LiHe₃⁸⁺ as an even chain, lowest π state: a lower bound from the local energy of a combination of Slater functions

An electron moves around these fixed nuclei, with positions (x, y, z) in bohr:
  1: charge 3 at (0, 0, −3.76)
  2: charge 2 at (0, 0, 0.24)
  3: charge 2 at (0, 0, 4.24)
  4: charge 2 at (0, 0, 8.24)
E is the lowest level that is odd in x. In atomic units, without the constant repulsion between the nuclei, H = −∇²/2 + V, where V is the sum over the nuclei of −(charge)/(distance from the nucleus). The lowest such state is χ = x times a positive function, as it has no nodes beyond those that its symmetry forces. Since ∇²χ = 0, ∇²(χf) = χΔf, where Δf = ∇²f + 2∇χ·∇f/χ.
A variational calculation with many Gaussians gives E ≈ −2.053 (computed). The task is to prove a lower bound without a basis set.

Terms that are alike share a coefficient, and are written as sums:
  Σ is over all the nuclei
  Σ_A is over nucleus 1
  Σ_B is over nucleus 2
  Σ_C is over nucleus 3
  Σ_D is over nucleus 4
  Σ_K is over the pair (1, 2), 4.0 apart
  Σ_L is over the pair (2, 3), 4.0 apart
  Σ_M is over the pair (3, 4), 4.0 apart
Inside a sum, a is the electron's distance from the first nucleus and b from the second. So |∇a| = 1 and Δa = 4/a, and c = ∇a·∇b is the cosine of the angle between the directions to the two nuclei. Also r² = x² + y² + z².

For a positive function P, which may have cusps but no kink across a surface, the local energy of φ = χP is
  W = Hφ/φ = V − ΔP/(2P).
For any state ψ of this symmetry, integration by parts gives ⟨ψ|H − W|ψ⟩ = ∫|∇ψ − ψ∇φ/φ|²/2 ≥ 0, so E ≥ inf W (Barta's inequality). If P is a linear combination of fixed functions, W ≥ a given bound is one linear constraint on the coefficients for each point, so the best bound comes from linear programs, and needs no integrals. Only a few constraints are active. Adding a multiple of f to P changes W at the rate ((V − W)f − Δf/2)/P. The sum of these rates, weighted by the active constraints' Lagrange multipliers, is the rate at which the best bound starts to change, so it gives the coefficient's sign. The exception is an f that outgrows P far away, as a negative coefficient would then make P negative. Limits are for ε → 0⁺. Where W diverges, the constraint is that its leading coefficient is not negative, and the rates are those of that coefficient. The rates use the printed coefficients. Multipliers and optimized values are only computed. The multipliers add up to 1, apart from those where W diverges, and negligible ones are left out. “Proved” means that P > 0 and W ≥ the bound were verified for all configurations by interval arithmetic on boxes, with 1/r as a coordinate far away, and with each pole bounded through its coefficient. Proved bounds are rounded down, and the gaps and their percentages come from the bounds and E as printed.

Far away, W tends to −k²/2 if P falls off as exp(−kr), so the bound can only approach E if k ≤ √(−2E) ≈ 2.03. Start with equal orbitals on all the nuclei, P = Σ(exp(−1.9a)). At a nucleus, W has a pole with coefficient 3.8/P minus the charge. For one nucleus of each kind:
  nucleus 1: P ≈ 1.001, coefficient 0.796
  nucleus 2: P ≈ 1.001, coefficient 1.796
  nucleus 3: P ≈ 1.001, coefficient 1.796
  nucleus 4: P ≈ 1.001, coefficient 1.796
No pole is negative, and E ≥ −2.95 is proved, which leaves a gap of 0.90 to the computed E. W is lowest at (0, 0, −1.8), 2.0 from nuclei 1 and 2, which is constraint (1).

Each new term comes from a scan of simple ones, with exponents and constants sized from the variational calculation. Every candidate in turn is added, with all the coefficients roughly optimized, and is set aside if that fails or makes them very large. One of the rest is picked by how close its bound comes to the computed E, with a penalty for a long formula. The other candidates shown are sampled afterwards, favouring those that gain, but leaving out any that beat it or nearly tie. Pairs of the candidates shown are tried too, though some may be skipped. A pair is kept only if it looks clearly better than those tried that include the term picked and have no tiny coefficient. The search also tries dropping a term that it added earlier. These tries are reported only when they are adopted.

Round 1. About 120 candidates are tried for a term βf, including these:
  f = Σ_K(ab exp(−1.5a − 1.5b)), Δf = Σ_K((4a/b + 4b/a − 9a − 9b + 2c + 4.5ab − 3ac − 3bc + 4.5abc) exp(−1.5a − 1.5b)).
  f = Σ_M(ab exp(−0.95a − 0.95b)), Δf = Σ_M((4a/b + 4b/a − 1.9a(3 + c) − 1.9b(3 + c) + 2c + 1.805ab(1 + c)) exp(−0.95a − 0.95b)). It outgrows P far away, so β ≥ 0.
  f = Σ_K(exp(−0.95a − 1.9b)), Δf = Σ_K((−3.8/a − 7.6/b + 0.9025(5 + 4c)) exp(−0.95a − 1.9b)).
  f = z² exp(−3√(2 + r²)), Δf = (2 + 9r²z²/(2 + r²) + 3r²z²/((2 + r²)√(2 + r²)) − 27z²/√(2 + r²)) exp(−3√(2 + r²)).
  f = z² exp(−3√(5 + r²)), Δf = (2 + 9r²z²/(5 + r²) + 3r²z²/((5 + r²)√(5 + r²)) − 27z²/√(5 + r²)) exp(−3√(5 + r²)).
With all the coefficients optimized again:
  f | rate at (1) | best β | bound
  Σ_K(ab exp(−1.5a − 1.5b)) | 0.48 | 0.48 | −2.74
  Σ_M(ab exp(−0.95a − 0.95b)) | −0.00031 | no gain (meaning under about 1% of what is left to gain)
  Σ_K(exp(−0.95a − 1.9b)) | 0.16 | 2.0 | −2.75
  z² exp(−3√(2 + r²)) | 0.17 | 8.4 | −2.65
  z² exp(−3√(5 + r²)) | 0.030 | 27 | −2.60
Keep z² exp(−3√(5 + r²)), so that P = Σ(exp(−1.9a)) + βz² exp(−3√(5 + r²)).
With β = 30, E ≥ −2.61 is proved, which leaves a gap of 0.56.
At the optimum, the active constraint is:
  (1) (3, 0, 2.4), 3.5 from nucleus 3: multiplier 1

Round 2. About 120 candidates are tried for a term γf, including these:
  f = Σ_L(exp(−1.52a − 0.38b)), Δf = Σ_L((−6.08/a − 1.52/b + 0.1444(17 + 8c)) exp(−1.52a − 0.38b)).
  f = Σ_B(a³ exp(−1.9a)), Δf = Σ_B((18a − 19a² + 3.61a³) exp(−1.9a)). It outgrows P far away, so γ ≥ 0.
  f = Σ_L((a − b) exp(−1.9a)), Δf = Σ_L((4/a − 7.6(a − b)/a − 4/b + 3.8(c − 1) + 3.61(a − b)) exp(−1.9a)).
  f = Σ_L(exp(−0.38a − 1.52b)), Δf = Σ_L((−1.52/a − 6.08/b + 0.1444(17 + 8c)) exp(−0.38a − 1.52b)).
  f = Σ_C(a² exp(−1.9a)), Δf = Σ_C((10 − 15.2a + 3.61a²) exp(−1.9a)). It outgrows P far away, so γ ≥ 0.
With all the coefficients optimized again:
  f | rate at (1) | best γ | bound
  Σ_L(exp(−1.52a − 0.38b)) | 0.13 | 0.049 | −2.59
  Σ_B(a³ exp(−1.9a)) | 16 | 0.0057 | −2.54
  Σ_L((a − b) exp(−1.9a)) | 0.44 | 0.014 | −2.59
  Σ_L(exp(−0.38a − 1.52b)) | 0.18 | 0.039 | −2.59
  Σ_C(a² exp(−1.9a)) | 4.5 | 0.87 | −2.59
Keep Σ_B(a³ exp(−1.9a)), so that P = Σ(exp(−1.9a)) + βz² exp(−3√(5 + r²)) + γ Σ_B(a³ exp(−1.9a)).
With γ = 0.006 and β = 40, E ≥ −2.55 is proved, which leaves a gap of 0.50.
At the optimum, the active constraints are:
  (1) (0, 0, 6.2), 2.0 from nuclei 3 and 4: multiplier 0.993
  (2) (2.2, 0, −2.4), 2.6 from nucleus 1: multiplier 0.004
  (3) (2.4, 0, 2.6), 2.9 from nucleus 3: multiplier 0.003

Round 3. So far k = 1.9. Try other values in P = Σ(exp(−ka)) + βz² exp(−3√(5 + r²)) + γ Σ_B(a³ exp(−ka)), optimizing the coefficients for each:
  k = 1.4: no bound
  k = 1.6: −2.455
  k = 1.7: −2.459
  k = 1.9: −2.540
  k = 2: −2.635
Keep k = 1.6, so that P = Σ(exp(−1.6a)) + βz² exp(−3√(5 + r²)) + γ Σ_B(a³ exp(−1.6a)).
With γ = 0 and β = 100, E ≥ −2.46 is proved, which leaves a gap of 0.41.

Round 4. About 120 candidates are tried for a term δf, including these:
  f = Σ_C(a³ exp(−1.6a)), Δf = Σ_C((18a − 16a² + 2.56a³) exp(−1.6a)).
  f = exp(−1.6√(2 + r²)), Δf = (2.56r²/(2 + r²) + 1.6r²/((2 + r²)√(2 + r²)) − 8/√(2 + r²)) exp(−1.6√(2 + r²)).
  f = Σ_M(a² exp(−1.6b)), Δf = Σ_M((10 − 6.4a²/b + 2.56a² − 6.4ac) exp(−1.6b)).
  f = Σ_A(a exp(−1.6a)), Δf = Σ_A((4/a − 9.6 + 2.56a) exp(−1.6a)).
  f = Σ_K(exp(−0.8a − 0.8b)), Δf = Σ_K((−3.2/a − 3.2/b + 1.28(1 + c)) exp(−0.8a − 0.8b)).
  f = Σ_B(exp(−1.6a)), Δf = Σ_B((2.56 − 6.4/a) exp(−1.6a)).
  f = Σ_C(a² exp(−3a)), Δf = Σ_C((10 − 24a + 9a²) exp(−3a)).
With all the coefficients optimized again:
  f | best δ | bound
  Σ_C(a³ exp(−1.6a)) | no gain
  exp(−1.6√(2 + r²)) | −0.47 | −2.44
  Σ_M(a² exp(−1.6b)) | no gain
  Σ_A(a exp(−1.6a)) | 0.094 | −2.44
  Σ_K(exp(−0.8a − 0.8b)) | 1.1 | −2.32
  Σ_B(exp(−1.6a)) | −0.65 | −2.41
  Σ_C(a² exp(−3a)) | no gain
Keep Σ_K(exp(−0.8a − 0.8b)), so that P = Σ(exp(−1.6a)) + βz² exp(−3√(5 + r²)) + γ Σ_B(a³ exp(−1.6a)) + δ Σ_K(exp(−0.8a − 0.8b)).
With δ = 2, γ = 0 and β = 100, E ≥ −2.32 is proved, which leaves a gap of 0.27.

Round 5. The term Σ_B(a³ exp(−1.6a)) now adds little, as the others alone can reach −2.316.
Drop it, so that P = Σ(exp(−1.6a)) + βz² exp(−3√(5 + r²)) + δ Σ_K(exp(−0.8a − 0.8b)).
With δ = 2 and β = 100, E ≥ −2.32 is proved, which leaves a gap of 0.27.

Round 6. About 120 candidates are tried for a term γf, including these:
  f = Σ_K((a − b)² exp(−0.8a − 0.8b)), Δf = Σ_K((8(a − b)/a − 3.2(a − b)²/a − 8(a − b)/b − 3.2(a − b)²/b + 4(1 − c) + 1.28(1 + c)(a − b)²) exp(−0.8a − 0.8b)).
  f = exp(−1.6√(2 + r²)).
  f = Σ_L((b² − a²) exp(−3b)), Δf = Σ_L((12a²/b − 24b − 9a² + 12ac + 9b²) exp(−3b)).
  f = Σ_C(a² exp(−1.6a)), Δf = Σ_C((10 − 12.8a + 2.56a²) exp(−1.6a)). It outgrows P far away, so γ ≥ 0.
  f = Σ_L((a − b)² exp(−0.8a − 0.8b)), Δf = Σ_L((8(a − b)/a − 3.2(a − b)²/a − 8(a − b)/b − 3.2(a − b)²/b + 4(1 − c) + 1.28(1 + c)(a − b)²) exp(−0.8a − 0.8b)).
With all the coefficients optimized again:
  f | best γ | bound
  Σ_K((a − b)² exp(−0.8a − 0.8b)) | no gain
  exp(−1.6√(2 + r²)) | no gain
  Σ_L((b² − a²) exp(−3b)) | 0.019 | −2.310
  Σ_C(a² exp(−1.6a)) | 0.52 | −2.251
  Σ_L((a − b)² exp(−0.8a − 0.8b)) | −0.56 | −2.274
Keep Σ_C(a² exp(−1.6a)), so that P = Σ(exp(−1.6a)) + βz² exp(−3√(5 + r²)) + δ Σ_K(exp(−0.8a − 0.8b)) + γ Σ_C(a² exp(−1.6a)).
With γ = 0.5, δ = 2 and β = 50, E ≥ −2.256 is proved, which leaves a gap of 0.20.
At the optimum, the active constraints are:
  (1) (0, 0, −2.9), 0.86 from nucleus 1: multiplier 0.62
  (2) (0, 0, 2.34), 1.9 from nucleus 3: multiplier 0.34
  (3) (0, 0, 3.3), 0.94 from nucleus 3: multiplier 0.04

Round 7. About 120 candidates are tried for a term ηf, including these:
  f = z² exp(−1.6√(5 + r²))/(5 + r²), Δf = (2/(5 + r²) − 14.4z²/((5 + r²)√(5 + r²)) − 18z²/(5 + r²)² + 2.56r²z²/(5 + r²)² + 8r²z²/((5 + r²)²√(5 + r²)) + 8r²z²/(5 + r²)³) exp(−1.6√(5 + r²)).
  f = z² exp(−1.6√(2 + r²))/(2 + r²), Δf = (2/(2 + r²) − 14.4z²/((2 + r²)√(2 + r²)) − 18z²/(2 + r²)² + 2.56r²z²/(2 + r²)² + 8r²z²/((2 + r²)²√(2 + r²)) + 8r²z²/(2 + r²)³) exp(−1.6√(2 + r²)).
  f = Σ_L(ab exp(−1.5a − 1.5b)), Δf = Σ_L((4a/b + 4b/a − 9a − 9b + 2c + 4.5ab − 3ac − 3bc + 4.5abc) exp(−1.5a − 1.5b)).
  f = Σ_L((a − b)² exp(−0.8a − 0.8b)).
With all the coefficients optimized again:
  f | rates at (1), (2), (3) | weighted sum | best η | bound
  z² exp(−1.6√(5 + r²))/(5 + r²) | −0.00765, 0.0125, −0.00291 | −0.00061 | no gain
  z² exp(−1.6√(2 + r²))/(2 + r²) | −0.023, 0.033, −0.0085 | −0.0034 | −4.9 | −2.241
  Σ_L(ab exp(−1.5a − 1.5b)) | −0.000057, 0.087, 0.014 | 0.030 | 8.2 | −2.198
  Σ_L((a − b)² exp(−0.8a − 0.8b)) | −0.033, −0.85, 0.74 | −0.28 | −0.28 | −2.208
Keep Σ_L(ab exp(−1.5a − 1.5b)), so that P = Σ(exp(−1.6a)) + βz² exp(−3√(5 + r²)) + δ Σ_K(exp(−0.8a − 0.8b)) + γ Σ_C(a² exp(−1.6a)) + η Σ_L(ab exp(−1.5a − 1.5b)).
With η = 9, γ = 0.4, δ = 2.4 and β = −20, E ≥ −2.202 is proved, which leaves a gap of 0.15.

Round 8. About 110 candidates are tried for a term ζf, including these:
  f = Σ_K((a − b)² exp(−0.8a − 0.8b)).
  f = Σ_K((b² − a²) exp(−3b)), Δf = Σ_K((12a²/b − 24b − 9a² + 12ac + 9b²) exp(−3b)).
  f = Σ_D(exp(−1.6a)), Δf = Σ_D((2.56 − 6.4/a) exp(−1.6a)).
  f = Σ_K((a − b) exp(−1.6a)), Δf = Σ_K((4/a − 4/b − 9.6 + 6.4b/a + 2.56a − 2.56b + 3.2c) exp(−1.6a)).
  f = Σ_L((a² − b²) exp(−3a)), Δf = Σ_L((−24a + 12b²/a + 9a² − 9b² + 12bc) exp(−3a)).
  f = Σ_K((b² − a²) exp(−6b)), Δf = Σ_K((24a²/b − 48b − 36a² + 24ac + 36b²) exp(−6b)).
  f = Σ_K(ab exp(−0.8a − 0.8b)), Δf = Σ_K((4a/b + 4b/a − 1.6a(3 + c) − 1.6b(3 + c) + 2c + 1.28ab(1 + c)) exp(−0.8a − 0.8b)).
With all the coefficients optimized again:
  f | best ζ | bound
  Σ_K((a − b)² exp(−0.8a − 0.8b)) | 0.16 | −2.170
  Σ_K((b² − a²) exp(−3b)) | 0.016 | −2.196
  Σ_D(exp(−1.6a)) | no gain
  Σ_K((a − b) exp(−1.6a)) | 0.037 | −2.179
  Σ_L((a² − b²) exp(−3a)) | 0.015 | −2.195
  Σ_K((b² − a²) exp(−6b)) | no gain
  Σ_K(ab exp(−0.8a − 0.8b)) | no gain
Keep Σ_K((a − b)² exp(−0.8a − 0.8b)), so that P = Σ(exp(−1.6a)) + βz² exp(−3√(5 + r²)) + δ Σ_K(exp(−0.8a − 0.8b)) + γ Σ_C(a² exp(−1.6a)) + η Σ_L(ab exp(−1.5a − 1.5b)) + ζ Σ_K((a − b)² exp(−0.8a − 0.8b)).
With ζ = 0.16, η = 3, γ = 0.4, δ = 2.6 and β = 10, E ≥ −2.174 is proved, which leaves a gap of 0.12.

So far, P = Σ(exp(−1.6a)) + 10z² exp(−3√(5 + r²)) + 2.6 Σ_K(exp(−0.8a − 0.8b)) + 0.4 Σ_C(a² exp(−1.6a)) + 3 Σ_L(ab exp(−1.5a − 1.5b)) + 0.16 Σ_K((a − b)² exp(−0.8a − 0.8b))
gives E ≥ −2.174. The gap is 5.9% of the binding energy, −E.

The search went further. Those steps are left out, as each gained little or was not proved, but they did lead to a better bound. The best one proved is E ≥ −2.161, which leaves a gap of 0.11, and comes from
  P = Σ(exp(−1.6a)) + 8z² exp(−3√(5 + r²)) + 2.5 Σ_K(exp(−0.8a − 0.8b)) + 0.47 Σ_C(a² exp(−1.6a)) + 2 Σ_L(ab exp(−1.5a − 1.5b)) + 0.2 Σ_K((a − b)² exp(−0.8a − 0.8b)) − 5 Σ_K(exp(−1.6b)/(2 + a)).